Bounding an observable with 2-RDM conditions: 8 electrons in 6 orbitals of trans-dichloroethylene with its C2–C3 bond stretched to 3.25 Å

trans-dichloroethylene (C₂H₂Cl₂, SMILES Cl/C=C/Cl, with its heavy atoms numbered from the left), with its C2–C3 bond stretched from 1.32 to 3.25 Å. It lies in the xy plane. Bond lengths in Å: C3–Cl4 1.71. We keep 8 electrons in 6 atom-centred combinations of RHF/6-31G orbitals, and freeze the other 40. They are 1 = s(Cl4), 2 = sp(C3→Cl4), 3 = sp(Cl4→C3), 4 = p(Cl4), 5 = pz(C2), 6 = pz(C3).

H = Σ h_pq E_pq + ½ Σ (pq|rs)(E_pq E_rs − δ_qr E_ps), where E_pq = a_p†a_q + b_p†b_q, and a and b annihilate up and down electrons. Our bounds are for this finite model, defined by these rounded integrals, with h_pq = h_qp, (pq|rs) = (qp|rs) = (rs|pq) and all others zero. Repulsion integrals under 2 were replaced by their mean field. All energies are in millihartree.
h11 = −3654, h22 = −2904, h33 = −3417, h44 = −3159, h55 = −1402, h66 = −2424, h12 = −107, h13 = −326, h14 = −6, h23 = −431, h24 = 12, h34 = 36, h56 = 17
(11|11) = 616, (11|22) = 293, (11|33) = 508, (11|44) = 514, (11|55) = 125, (11|66) = 249, (22|22) = 749, (22|33) = 420, (22|44) = 324, (22|55) = 160, (22|66) = 549, (33|33) = 615, (33|44) = 492, (33|55) = 142, (33|66) = 323, (44|44) = 513, (44|55) = 137, (44|66) = 268, (55|55) = 536, (55|66) = 167, (66|66) = 536
(12|12) = 6, (13|13) = 71, (14|14) = 101, (15|15) = 3, (16|16) = 6, (23|23) = 15, (24|24) = 5, (26|26) = 46, (34|34) = 44, (35|35) = 2, (36|36) = 3, (45|45) = 2, (46|46) = 2
(11|12) = 19, (11|13) = −30, (11|14) = 4, (11|23) = −4, (11|24) = 5, (11|34) = −16, (11|56) = −10, (22|12) = −41, (22|13) = 58, (22|14) = −7, (22|23) = 21, (22|24) = −7, (22|34) = −2, (22|56) = −4, (33|13) = 67, (33|14) = 2, (33|23) = 28, (33|34) = −12, (33|56) = −7, (44|12) = 7, (44|13) = 30, (44|14) = 4, (44|23) = 10, (44|24) = 3, (44|34) = −13, (44|56) = −7, (55|12) = −4, (55|13) = 6, (55|14) = 4, (55|23) = 2, (55|24) = 3, (55|34) = 9, (55|56) = −2, (66|12) = −29, (66|13) = 36, (66|14) = −5, (66|23) = 2, (66|24) = −5, (66|56) = −2
(12|13) = −12, (12|14) = 3, (13|14) = −5, (13|23) = 15, (13|24) = −2, (14|24) = 7, (14|34) = 31, (15|16) = −4, (15|26) = 2, (16|26) = −7, (24|34) = 4, (26|35) = 2, (26|36) = 3

We want two-sided bounds on A = d6, the probability that pz(C3) is doubly occupied, in the lowest singlet. Which conditions matter for it? The variational 2-RDM (two-electron reduced density matrix) lower bound, or bootstrap, is a semidefinite program. Its unknowns are the one- and two-body moments (expectation values), and it minimizes ⟨H⟩ under conditions that the true state meets. The moments that it finds, the minimizer, need not be those of any state. They can be taken real, and averaged over spin rotations and the changes of orbitals' signs that leave H unchanged. We start with the sum rules ⟨N⟩ = 8, ⟨E_pq N⟩ = 8⟨E_pq⟩ and ⟨S²⟩ = 0, and with ⟨O†O⟩ ≥ 0 for every O that removes two electrons (the P condition), adds two (Q) or moves one (G). To bound A, we minimize ⟨A⟩ or ⟨−A⟩ instead, with the ceiling ⟨H⟩ ≤ −15056.80, which is just above the energy of the trial state. At each step we try further conditions, going on to larger ones, up to a limit, if none gains much. We shortlist them by their results, and from that list keep the cheapest that narrows the range at least two thirds as much as the best. Tables also give the gain in the energy bound.

For orbital 1, say, α1 = a1†a1, β1 = b1†b1, α1′ = 1 − α1, n1 = E11, m1 = 2 − n1, q1 = n1 − 1, S1 is its spin, and z1, s1 and d1 project on zero, single and double occupation. A configuration lists the number of electrons in each orbital. We compare with a trial state, here the lowest singlet eigenvector, at −15056.803. Its main configurations, with their weights rounded down, are 211211 56.2%, 202211 26.7%, 220211 14.2%, 211220 0.65%, 211202 0.57%, 202202 0.41%. Numbers are computed in floating point unless they are called proved. Proved bounds are rounded outwards. Unproved energies and gains can be off by 1 in their last digit, as we round them so that they add up. Working uses the printed numbers, an expectation value given without working uses the unrounded moments, and a 0 may be a small number rounded.

The trial state has ⟨A⟩ = 0.01107. Adding λA to H, made Hermitian, would change its energy by λ⟨A⟩ − ½χλ² to second order, with χ = 0.0596 per hartree. So actual states with a small extra energy g can shift ⟨A⟩ by about √(2χg). P, Q and G bound the energy by −15058.396, which is g = 1.596 below the ceiling, and that suggests a range of ±0.01379. Diagonalizing H + λA for all λ shows that actual singlet states within that g shift it by −0.00951 and +0.01802 at most.

Step 1. The range is 0.00178 to 0.03056, a width of 0.02878. We always look at the end that is further from the trial state's value. Here that is the upper end, the minimizer of ⟨−A⟩. We show a few of the moments, rounded, in units of 10⁻⁴. We mostly pick ones that differ a lot from the trial state's, or that A or a test below depends on.
moment | meaning | trial state | minimizer
d6 | pz(C3) doubly occupied | 111 | 306
q5 | excess electrons in pz(C2) | 2 | −191
q6 | excess electrons in pz(C3) | −2 | 195
S2·S6 | spin correlation of sp(C3→Cl4) and pz(C3) | 305 | 390
E65 | an electron from pz(C2) to pz(C3) | 2931 | 3797
E65m5 | an electron from pz(C2) to pz(C3), times holes in pz(C2) | 1455 | 2370
E65n6 | an electron from pz(C2) to pz(C3), times electrons in pz(C3) | 1455 | 2370
Against the trial state, the minimizer changes the terms of H that move no electrons by +4.00. Among the others, it saves most on moving an electron from pz(C2) to pz(C3) (−4.67).

In the first two steps we search separately for broken equations ⟨[H, E_pq]⟩ = 0, and may reserve a numbered test for one of them, even if other kinds of test promise more. To find the other numbered tests, we scan thousands of simple inequalities at the minimizer, and pick a few that it breaks, favouring short ones with a large estimated gain. For contrast, we sometimes add one that it meets.

(1) An eigenstate's energy doesn't change to first order when pz(C3) is rotated into pz(C2), so ⟨[H, E56]⟩ = 0. We write out the commutator's largest terms, with the moments as plain numbers, and add the others last.
⟨[H, E56]⟩ = ⟨314 E65 − 369 E65m5 − 369 E65n6 − 389 E65q2 − 181 E65q3 − 46 E25E62 − 2 s5 + …⟩ = 314(0.3797) − 369(0.237) − 369(0.237) − 389(−0.0675) − 181(0.0678) − 46(−0.1524) − 2(0.9596) + 3.37 ≈ −33.23, which is impossible.

(2) Let T = S1 + S5 + S6, the spin of s(Cl4), pz(C2) and pz(C3), and X = s5 − s1 − s6. If just 5 is singly occupied, X = 1 and a spin is left over, so T² ≥ ¾. Otherwise X ≤ 0. So T² ≥ ¾X.
⟨T² − ¾X⟩ = ⟨(3/2) s1 + (3/2) s6 + 2 S1·S5 + 2 S1·S6 + 2 S5·S6⟩ = (3/2)(16) + (3/2)(9584) + 2(0) + 2(−1) + 2(−7189) = 20, so it holds. The trial state gives 69.

Erdahl's T1 condition is ⟨O†O + OO†⟩ ≥ 0 for any sum O of products of three annihilators. The three-body terms cancel.
(3) This tests the amplitude for moving an electron from p(Cl4) to sp(Cl4→C3) with the T1 operators u = a2a3b6, v = b2a3a6 and w = a2a4b6, writing (u,v) for ⟨u†v + vu†⟩.
(u,u) = ⟨α2α3β6 + α2′α3′β6′⟩ = ⟨¼ + ¼ q2q3 + ¼ q2q6 + ¼ q3q6 + ⅓ S2·S3 − ⅓ S2·S6 − ⅓ S3·S6⟩ = 2500 + ¼(−4149) + ¼(−118) + ¼(108) + ⅓(−4342) − ⅓(390) − ⅓(−383) ≈ 10.6
(v,v) = ⟨β2α3α6 + β2′α3′α6′⟩ = ⟨¼ + ¼ q2q3 + ¼ q2q6 + ¼ q3q6 − ⅓ S2·S3 − ⅓ S2·S6 + ⅓ S3·S6⟩ = 2500 + ¼(−4149) + ¼(−118) + ¼(108) − ⅓(−4342) − ⅓(390) + ⅓(−383) ≈ 2650
(w,w) = ⟨α2α4β6 + α2′α4′β6′⟩ = ⟨¼ + ¼ q2 + ¼ q6 − ¼ q2m4 + ¼ q2q6 − ¼ m4q6 + ⅓ S2·S4 − ⅓ S2·S6 − ⅓ S4·S6⟩ = 2500 + ¼(−1286) + ¼(195) − ¼(9) + ¼(−118) − ¼(2) + ⅓(−17) − ⅓(390) − ⅓(−4) ≈ 2061
(u,v) = ⟨−a2†b6†b2a6⟩ = ⟨⅔ S2·S6⟩ = ⅔(390) = 260
(u,w) = ⟨−a3†a4 + a3†a4α2 + a3†a4β6⟩ = ⟨⅙ E34q2 + ⅓ E34q6 − ⅙ E24E32 + ⅙ E64E36⟩ = ⅙(131) + ⅓(2) − ⅙(−865) + ⅙(−317) ≈ 114
(v,w) = 0
For O = 20u − 2v − w, (O,O) = 400(10.6) + 4(2650) + 2061 − 80(260) − 40(114) + 4(0) = −8459, which is impossible. The trial state gives 3884.

T2 is like T1, but for products of a creator followed by two annihilators. Three sets in braces give the orbitals for each of O's three factors. Doublet or quartet limits O to that spin. We can ask that a few orbitals have a positive reduced density matrix, with only the electron numbers and spins that the other orbitals can complete. Its higher moments are new unknowns, shared with any other condition on those orbitals. The Brillouin conditions are ⟨[H, E_pq]⟩ = 0, which holds in any eigenstate.
A condition's cost is its number of Lagrange multipliers: one for an equation or inequality, and r(r + 1)/2 for each spin block with r rows, which makes 2034 for P, Q and G.
To search for good orbitals for a type of condition, we estimate the gains of many choices for the end that we look at, solve with up to three of the most promising, and list the best for that end. Other candidates may just take the orbitals of a numbered test. In all we solve with 12 conditions, and list 7.
condition | cost | energy gain | least ⟨A⟩ | greatest ⟨A⟩ | width
(1) alone | 1 | 0.000 | 0.00360 | 0.02496 | 0.02136
(3) with any coefficients | 6 | 0.445 | 0.00268 | 0.02697 | 0.02429
Brillouin conditions | 15 | 0.000 | 0.00360 | 0.02491 | 0.02131
T1 on {5}{5,6}{1,2,3} | 51 | 0.718 | 0.00338 | 0.02415 | 0.02077
quartet T2 on {2,6}†{2,5,6}{3,5,6} | 78 | 0.810 | 0.00366 | 0.02317 | 0.01951
density matrix of {3,5,6} | 91 | 1.033 | 0.00489 | 0.02223 | 0.01734
T2 on {1,2,3,6}†{5}{2,5,6} | 246 | 0.985 | 0.00431 | 0.02149 | 0.01718
The Brillouin conditions close 0% of the energy gap, but 26% of the range. We keep T1 on {5}{5,6}{1,2,3}.

Step 2. We look at the upper end, the minimizer of ⟨−A⟩. The unit is now 10⁻⁵.
moment | meaning | trial state | minimizer
d6 | pz(C3) doubly occupied | 1107 | 2415
q5 | excess electrons in pz(C2) | 25 | −1260
q6 | excess electrons in pz(C3) | −22 | 1229
q5q6 | excess electrons in pz(C2) times excess electrons in pz(C3) | −2233 | −3526
E65 | an electron from pz(C2) to pz(C3) | 29309 | 35876

(4) An odd number of electrons in s(Cl4) and p(Cl4) leaves a net spin. With Y = m1 + m4 − 2 q5 − 2 q6 − 1 and T = S1 − S4, Y + 2Tz is odd, so its square is at least 1, and averaging over rotations gives 3Y² + 4T² ≥ 3.
⟨Y²⟩ = ⟨9 − m1 − m4 + 4 q5 + 4 q6 + 2 z1 + 2 z4 − 4 s5 − 4 s6 + 2 m1m4 − 4 m1q5 − 4 m1q6 − 4 m4q5 − 4 m4q6 + 8 q5q6⟩ = 900000 − 273 − 402 + 4(−1260) + 4(1229) + 2(67) + 2(30) − 4(96464) − 4(96399) + 2(3) − 4(48) − 4(−9) − 4(48) − 4(32) + 8(−3526) = 99265
⟨T²⟩ = ⟨¾ s1 + ¾ s4 − 2 S1·S4⟩ = ¾(139) + ¾(341) − 2(0) = 360
⟨3Y² + 4T² − 3⟩ = 3(99265) + 4(360) − 300000 = −765, which is impossible. The trial state gives 74.

(5) X = m4 − q5 − q6, or 4 less the electrons in p(Cl4), pz(C2) and pz(C3), takes integer values, so X² ≥ X.
⟨X⟩ = ⟨m4 − q5 − q6⟩ = 402 − (−1260) − 1229 = 433
⟨X²⟩ = ⟨2 + m4 + 2 z4 − s5 − s6 − 2 m4q5 − 2 m4q6 + 2 q5q6⟩ = 200000 + 402 + 2(30) − 96464 − 96399 − 2(48) − 2(32) + 2(−3526) = 387
⟨½X(X − 1)⟩ = ½(387) − ½(433) = −23, which is impossible. The trial state gives 19.

Braces limit O to some orbitals. The stability condition is ⟨[O†, [H, O]]⟩ ≥ 0 for every combination O of the E_pq, which keeps N and S and so can't lower the energy.
We solve with 13 conditions, and list 8.
condition | cost | energy gain | least ⟨A⟩ | greatest ⟨A⟩ | width
(5) alone | 1 | 0.010 | 0.00338 | 0.02411 | 0.02073
(4) alone | 1 | 0.028 | 0.00349 | 0.02403 | 0.02054
Brillouin conditions | 15 | 0.000 | 0.00510 | 0.02016 | 0.01506
(5) for every choice of orbitals | 20 | 0.010 | 0.00338 | 0.02411 | 0.02073
T1 on {1,2,3,6} | 220 | 0.092 | 0.00358 | 0.02318 | 0.01960
doublet T1 on {1,2}{5,6}{1,2,3,4} | 300 | 0.383 | 0.00489 | 0.02047 | 0.01558
T2 on {2,5,6} | 423 | 0.161 | 0.00403 | 0.02283 | 0.01880
stability condition | 666 | 0.000 | 0.00338 | 0.02415 | 0.02077
We keep the Brillouin conditions.

Step 3. We look at the upper end, the minimizer of ⟨−A⟩. The unit is now 10⁻⁴.
moment | meaning | trial state | minimizer
d6 | pz(C3) doubly occupied | 111 | 202
s5 | pz(C2) singly occupied | 9776 | 9626
s6 | pz(C3) singly occupied | 9776 | 9605
q5q6 | excess electrons in pz(C2) times excess electrons in pz(C3) | −223 | −375
E65 | an electron from pz(C2) to pz(C3) | 2931 | 3751

(6) This tests the amplitude for moving two electrons from sp(C3→Cl4) and sp(Cl4→C3) to pz(C2) and pz(C3) with the T1 operators u = a5b5a6, v = a2a3b5 and w = a2b3a5.
(u,u) = ⟨α5β5α6 + α5′β5′α6′⟩ = ⟨½ − ½ s5 + ½ q5q6⟩ = −1, which is already impossible
(v,v) = ⟨α2α3β5 + α2′α3′β5′⟩ = ⟨¼ + ¼ q2q3 + ¼ q2q5 + ¼ q3q5 + ⅓ S2·S3 − ⅓ S2·S5 − ⅓ S3·S5⟩ = 33
(w,w) = ⟨α2β3α5 + α2′β3′α5′⟩ = ⟨¼ + ¼ q2q3 + ¼ q2q5 + ¼ q3q5 − ⅓ S2·S3 + ⅓ S2·S5 − ⅓ S3·S5⟩ = 2629
(u,v) = ⟨−a5†a6†a3a2⟩ = ⟨−⅙ E52E63 + ⅙ E62E53⟩ = −7
(u,w) = ⟨−a6†b5†b3a2⟩ = ⟨−⅙ E52E63 − ⅓ E62E53⟩ = −117
(v,w) = ⟨−a3†b5†b3a5⟩ = ⟨⅔ S3·S5⟩ = 244
For O = 20u − 5v + w, (O,O) = 400(−1) + 25(33) + 2629 − 200(−7) + 40(−117) − 10(244) = −2666, which is impossible. The trial state gives 1230.

(7) This tests the spins and occupations of sp(C3→Cl4), pz(C2) and pz(C3) with the T2 operators u = b6†a5a6 and v = b2†a2a5.
(u,u) = ⟨α5α6β6′ + α5′α6′β6⟩ = ⟨½ s6 + ⅔ S5·S6⟩ = ½(9605) + ⅔(−7183) ≈ 13.8
(v,v) = ⟨α2β2′α5 + α2′β2α5′⟩ = ⟨½ s2 + ⅔ S2·S5⟩ = ½(5776) + ⅔(−396) = 2624
(u,v) = ⟨a2†b6†b2a6⟩ = ⟨−⅔ S2·S6⟩ = −⅔(373) ≈ −249
For O = 11u + v, (O,O) = 121(13.8) + 2624 + 22(−249) ≈ −1184, which is impossible. The trial state gives 400.

T2′ extends T2 by letting each of its two squares add its own single annihilators, on any of the same orbitals, to O. A triangle inequality says that the probabilities of an occupation pattern on three spin orbitals and of its opposite have a nonnegative sum.
We solve with 15 conditions, and list 9.
condition | cost | energy gain | least ⟨A⟩ | greatest ⟨A⟩ | width
(7) with any coefficients | 3 | 0.104 | 0.00550 | 0.01939 | 0.01389
(6) with any coefficients | 6 | 0.017 | 0.00511 | 0.01997 | 0.01486
T2 on {1,2} | 39 | 0.000 | 0.00510 | 0.02016 | 0.01506
T2 on {2,6}†{5}{2,6} | 46 | 0.104 | 0.00550 | 0.01939 | 0.01389
T1 on {2,3,5,6} | 220 | 0.074 | 0.00532 | 0.01956 | 0.01424
all triangle inequalities | 440 | 0.000 | 0.00510 | 0.02014 | 0.01504
T2 on {1,2,3,6}†{2,5}{5,6} | 484 | 0.285 | 0.00596 | 0.01804 | 0.01208
T2′ on {1,2,3,6}†{5}{2,5,6} | 501 | 0.331 | 0.00625 | 0.01790 | 0.01165
density matrix of {1,2,3,6} | 507 | 0.530 | 0.00770 | 0.01740 | 0.00970
We keep the density matrix of {1,2,3,6}.

Step 4. We look at the upper end, the minimizer of ⟨−A⟩.
moment | meaning | trial state | minimizer
d6 | pz(C3) doubly occupied | 111 | 174
s6 | pz(C3) singly occupied | 9776 | 9665
q5q6 | excess electrons in pz(C2) times excess electrons in pz(C3) | −223 | −330
E65 | an electron from pz(C2) to pz(C3) | 2931 | 3544
E65² | a pair from pz(C2) to pz(C3) | 217 | 325

(8) This tests the amplitude for moving a pair from pz(C2) to pz(C3) with the T2′ operators u = q5a6, v = E65a5 and w = E32a5.
(u,u) = ⟨1 − s5⟩ = 329
(v,v) = ⟨½ − ½ s5 − ½ q5q6⟩ = 329
(w,w) = ⟨½ − ½ q2q3 + ½ q2q5 − ½ q3q5 − 2 S2·S3⟩ = 15734
(u,v) = ⟨−E65²⟩ = −325
(u,w) = ⟨−½ E32E65⟩ = −1898
(v,w) = ⟨½ E23E65⟩ = 1480
For O = 20u + 15v + w, (O,O) = 400(329) + 225(329) + 15734 + 600(−325) + 40(−1898) + 30(1480) = −5161, which is impossible. The trial state gives 2292.

(9) X = q5 + q6, the electrons in pz(C2) and pz(C3) less 2, takes integer values, so X² ≥ X.
⟨X⟩ = ⟨q5 + q6⟩ = −3 + 13 = 10
⟨X²⟩ = ⟨2 − s5 − s6 + 2 q5q6⟩ = 20000 − 9671 − 9665 + 2(−330) = 4
⟨½X(X − 1)⟩ = ½(4) − ½(10) = −3, which is impossible. The trial state gives 0.2.

(10) W = 3 S2·S4 − 5 S4·S6 vanishes unless p(Cl4) has an unpaired electron. If only orbital 2 has one too, W ≥ −9/4, and if only 6 has, W ≥ −5/4. If both have, W is −½ in the quartet and −3 or 4 in the doublets. So W ≥ −3 s4.
⟨3 s4 + 3 S2·S4 − 5 S4·S6⟩ = 3(30) + 3(−17) − 5(3) = 24, so it holds. The trial state gives 45.

We solve with 11 conditions, and list 9.
condition | cost | energy gain | least ⟨A⟩ | greatest ⟨A⟩ | width
(10) alone | 1 | 0.000 | 0.00770 | 0.01740 | 0.00970
(8) alone | 1 | 0.021 | 0.00772 | 0.01708 | 0.00936
(9) alone | 1 | 0.019 | 0.00781 | 0.01723 | 0.00942
(8) with any coefficients | 6 | 0.031 | 0.00785 | 0.01708 | 0.00923
density matrix of {5,6} | 15 | 0.019 | 0.00781 | 0.01720 | 0.00939
density matrix of {2,5,6} | 91 | 0.198 | 0.00860 | 0.01497 | 0.00637
density matrices of {2,5,6} and {3,5,6} | 182 | 0.218 | 0.00887 | 0.01480 | 0.00593
stability condition | 666 | 0.000 | 0.00770 | 0.01740 | 0.00970
T1 on {2,3,5}{1,2,5,6}{1,3,5,6} | 796 | 0.165 | 0.00853 | 0.01557 | 0.00704
We keep the density matrix of {2,5,6}.

For comparison, we add whole conditions to P, Q and G in place of ours.
condition | cost | energy gap | width | width with the Brillouin conditions too
all of T1 | 2695 | 0.226 | 0.01055 | 0.00761
all of T2′ | 30201 | 0.003 | 0.00165 | 0.00119

For the conditions that we kept, the Lagrange multipliers write A and −A as constants plus terms with nonnegative expectation values (sum-of-squares certificates, too long to print). Rounding them and the trial state, checking in exact arithmetic and rounding the result outwards proves 0.00860 ≤ ⟨A⟩ ≤ 0.01498.